A strict-correlation bound on the ground state of four electrons hopping on 10 sites of a triangular lattice

A finite lattice model has four spin-polarized electrons, at most one per site. Along two unit vectors at 60°, the sites are A (1,0), B (2,0), C (3,0), D (0,1), E (1,1), F (2,1), G (0,2), H (1,2), J (2,2), K (0,3):

   A B C
  D E F
   G H J
    K

The softened Coulomb pair energy 200/√(r² + 1) is rounded to w = 141, 100, 89, 71, 63 at squared distances r² = 1, 3, 4, 7, 9. A trap 28r² around E gives the rounded site energies v = A 28, B 28, C 84, D 28, E 0, F 28, G 28, H 28, J 84, K 84. With n_i counting the particles on site i, the Hamiltonian is Ĥ = T + Σ v_i n_i + W, where W is the total repulsion and T hops with amplitude −t = −8 along the bonds AB, AD, AE, BC, BE, BF, CF, DE, DG, EF, EG, EH, FH, FJ, GH, GK, HJ, HK. E₀ is its lowest eigenvalue.

Bounds are rounded outwards (lower ones down, upper ones up). Gaps come from the printed numbers.

The pair energies are
    B   C   D   E   F   G   H   J   K
A 141  89 141 141 100 100  89  71  71
B     141 100 141 141  89 100  89  71
C          71 100 141  71  89 100  63
D             141  89 141 100  71  89
E                 141 141 141 100 100
F                     100 141 141  89
G                         141  89 141
H                             141 141
J                                 100

Upper bounds. Without hopping, a best configuration (list of occupied sites) is ACGJ, with repulsion 89 + 100 + 71 + 71 + 100 + 89 = 520 and site energy 224, so E₀ ≤ 744. A trial vector from diagonalizing 210 states gives E₀ ≤ 709.98, with ⟨n⟩ = A 0.51, B 0.57, C 0.35, D 0.51, E 0.06, F 0.20, G 0.57, H 0.20, J 0.67, K 0.35 (rounding makes them total 3.99). Gaps are relative to the 34.02 that hopping gains.

Lower bounds. For any potential u, Ĥ = (T + Σ (v_i + u_i) n_i) + (W − Σ u_i n_i). The first part describes free fermions, and is at least the sum of its lowest filled levels, which are rounded down here. The second is classical, and is at least its minimum over the 210 configurations.
1. Take u = 0. The filled levels sum to −14.98 + 18.33 + 18.49 + 25.39 = 47.23. The classical minimum is 494, at ACJK (tied with CDJK). So E₀ ≥ 541.23 (gap 496%).
2. Take u = −v, which leaves bare hopping. The filled levels sum to −32.33 − 15.04 − 13.66 − 2.65 = −63.68. The classical minimum is 520 + 224 = 744, at ACGJ (tied with BDJK). So E₀ ≥ 680.32 (gap 87%).
3. Take the mean field of the trial occupations, Σ_{j≠i} w_ij ⟨n_j⟩, rounded and shifted: u = (53, 58, 37, 53, 192, 139, 58, 139, 0, 37). The filled levels sum to 66.68 + 77.84 + 82.00 + 87.33 = 313.85. The classical minimum is 642 − 421 = 221, at AEFK (tied with CDEH). So E₀ ≥ 534.85 (gap 515%).
4. Maximize over u, which is Kohn–Sham theory with the strictly correlated functional, and round: u = (57, 57, 0, 57, 113, 71, 57, 71, 12, 0). The filled levels sum to 60.85 + 71.37 + 76.31 + 87.32 = 295.85. The classical minimum is 579 − 185 = 394, at ACDH (tied with ACEK, ACGH, ACGJ, ADFK, BDFK, BDJK and CDEK). So E₀ ≥ 689.85 (gap 59%).

Before u is rounded, mixtures of the free ground states and of the classical minima share one density, A 0.50, B 0.44, C 0.56, D 0.50, E 0.12, F 0.28, G 0.44, H 0.28, J 0.31, K 0.56 (uncertified; rounding makes them total 3.99). The determinant of the filled levels is itself a trial state, with energy at most 725.8. The gap of 20.13 has two sources: the trial vector lies 8.41 above step 4's sum of levels and 11.72 above its classical minimum. Eight of the vector's likeliest configurations are
configuration | repulsion W | Σu | W − Σu above its minimum | probability
ACGJ | 89 + 100 + 71 + 71 + 100 + 89 = 520 | 126 | 0 | 0.118
BDJK | 100 + 89 + 71 + 71 + 89 + 100 = 520 | 126 | 0 | 0.118
ABGJ | 141 + 100 + 71 + 89 + 89 + 89 = 579 | 183 | 2 | 0.106
BDGJ | 100 + 89 + 89 + 141 + 71 + 89 = 579 | 183 | 2 | 0.106
ACGH | 89 + 100 + 89 + 71 + 89 + 141 = 579 | 185 | 0 | 0.060
BDFK | 100 + 141 + 71 + 89 + 89 + 89 = 579 | 185 | 0 | 0.060
ABJK | 141 + 71 + 71 + 89 + 71 + 100 = 543 | 126 | 23 | 0.027
CDGJ | 71 + 71 + 100 + 141 + 71 + 89 = 543 | 126 | 23 | 0.027

Changing the hopping, with u optimized anew and each gap relative to that hopping's gain:
t | E₀ ≥, with u = 0 | E₀ ≥, best u | E₀ ≤ | gap
3 | 565.2 | 725.61 | 736.58 | 148%
8 | 541.2 | 689.85 | 709.98 | 59%
30 | 410.5 | 524.46 | 550.54 | 13%
80 | 30.8 | 131.76 | 159.53 | 4.8%
300 | −1712.2 | −1615.57 | −1587.27 | 1.2%